Sums of squares for a spin-½ chain of period two with XZ, YY, XX and Z terms

Each cell n ∈ ℤ has two spins ½, with Pauli matrices (Xₙ, Yₙ, Zₙ) and (X′ₙ, Y′ₙ, Z′ₙ), and

H = Σₙ [X′ₙZₙ₊₁ − 0.25 Y′ₙYₙ₊₁ + XₙX′ₙ + 0.5 Zₙ].

Bound the ground-state energy per cell, e, by writing H as a constant plus squares.

Bounds are rounded outwards (lower ones down, upper ones up). Gaps come from the printed numbers.

Term by term, e ≥ −2.75. Anticommuting terms do better: (−0.25Y′₁Y₂ + 0.5Z₂)² = 0.3125 and (X′₁Z₂ + X₂X′₂)² = 2, so e ≥ −√0.3125 − √2 ≥ −1.974.

A square A†A has a nonnegative mean, and a Pauli string's lies in [−1, 1]. Write ≃ for equality once summed over translates.
A = Y′₁ − 2iX₂ − 2Y₂ + iZ₂X′₂ has A†A = 10 + 8Z₂ − 4Y′₁Y₂ + 4X₂X′₂ ≃ 10 + 8Z₁ + 4X₁X′₁ − 4Y′₁Y₂.
B = 5X₂ + 3X′₂ − 4iX′₁Y₂ has B†B = 50 + 40X′₁Z₂ + 30X₂X′₂ ≃ 50 + 30X₁X′₁ + 40X′₁Z₂.
The summand of H is then ≃ 0.0625 A†A + 0.025 B†B − 1.875, so e ≥ −1.875.

A better choice:
C = 9 + 8X′₁Z₂ + 5X₂X′₂ has C†C = 170 + 144X′₁Z₂ + 90X₂X′₂ ≃ 170 + 90X₁X′₁ + 144X′₁Z₂.
D = 11 + 8Z₂ − 4Y′₁Y₂ + 6X₂X′₂ has D†D = 237 + 176Z₂ − 88Y′₁Y₂ + 132X₂X′₂ ≃ 237 + 176Z₁ + 132X₁X′₁ − 88Y′₁Y₂.
The summand of H is then ≃ 0.00694 C†C + 0.00284 D†D − 1.85288 + 0.00016 Z₁ + 0.00052 X₁X′₁ + 0.00064 X′₁Z₂ − 0.00008 Y′₁Y₂, so e ≥ −1.85288 − 0.00016 − 0.00052 − 0.00064 − 0.00008 = −1.85428.

Matrix-product states of bond dimension χ give e ≤ −1.841411 (χ = 2) and −1.841462 (χ = 4 to 32). From its unrounded means, the best has ⟨C†C⟩ = 0.41 and ⟨D†D⟩ = 3.36. With their weights these contribute 0.0028 + 0.0095 = 0.0123 to its excess of about 0.0128 over −1.85428, and the leftover strings the rest. The best product state found has −1.802776, which puts the correlation energy at about 0.038686. Gaps to −1.841462 below are fractions of that.

A semidefinite program finds the best squares built from all strings, of limited length, in a window of sites (ordered 1, 1′, 2, …), with leftover terms of H bounded by their size:

most factors | most sites spanned | window | strings | e ≥ | gap | time
1 | 1 | 4 | 13 | −2.25001 | 11× | 0.02 s
1 | 1 | 12 | 37 | −2.25001 | 11× | 0.03 s
2 | 2 | 4 | 40 | −1.84180 | 0.87% | 0.03 s
2 | 2 | 10 | 112 | −1.841474 | 0.031% | 0.6 s
2 | 3 | 6 | 100 | −1.841465 | 0.0078% | 0.3 s

So −1.841465 ≤ e ≤ −1.841462. The lower bound comes from the row (2, 3, 6), by a separate certificate that is not printed.

uncertified mean | best row's optimum | trial state
X′ₙZₙ₊₁ | −0.848 | −0.848
Y′ₙYₙ₊₁ | 0.302 | 0.302
XₙX′ₙ | −0.527 | −0.527
Zₙ | −0.781 | −0.781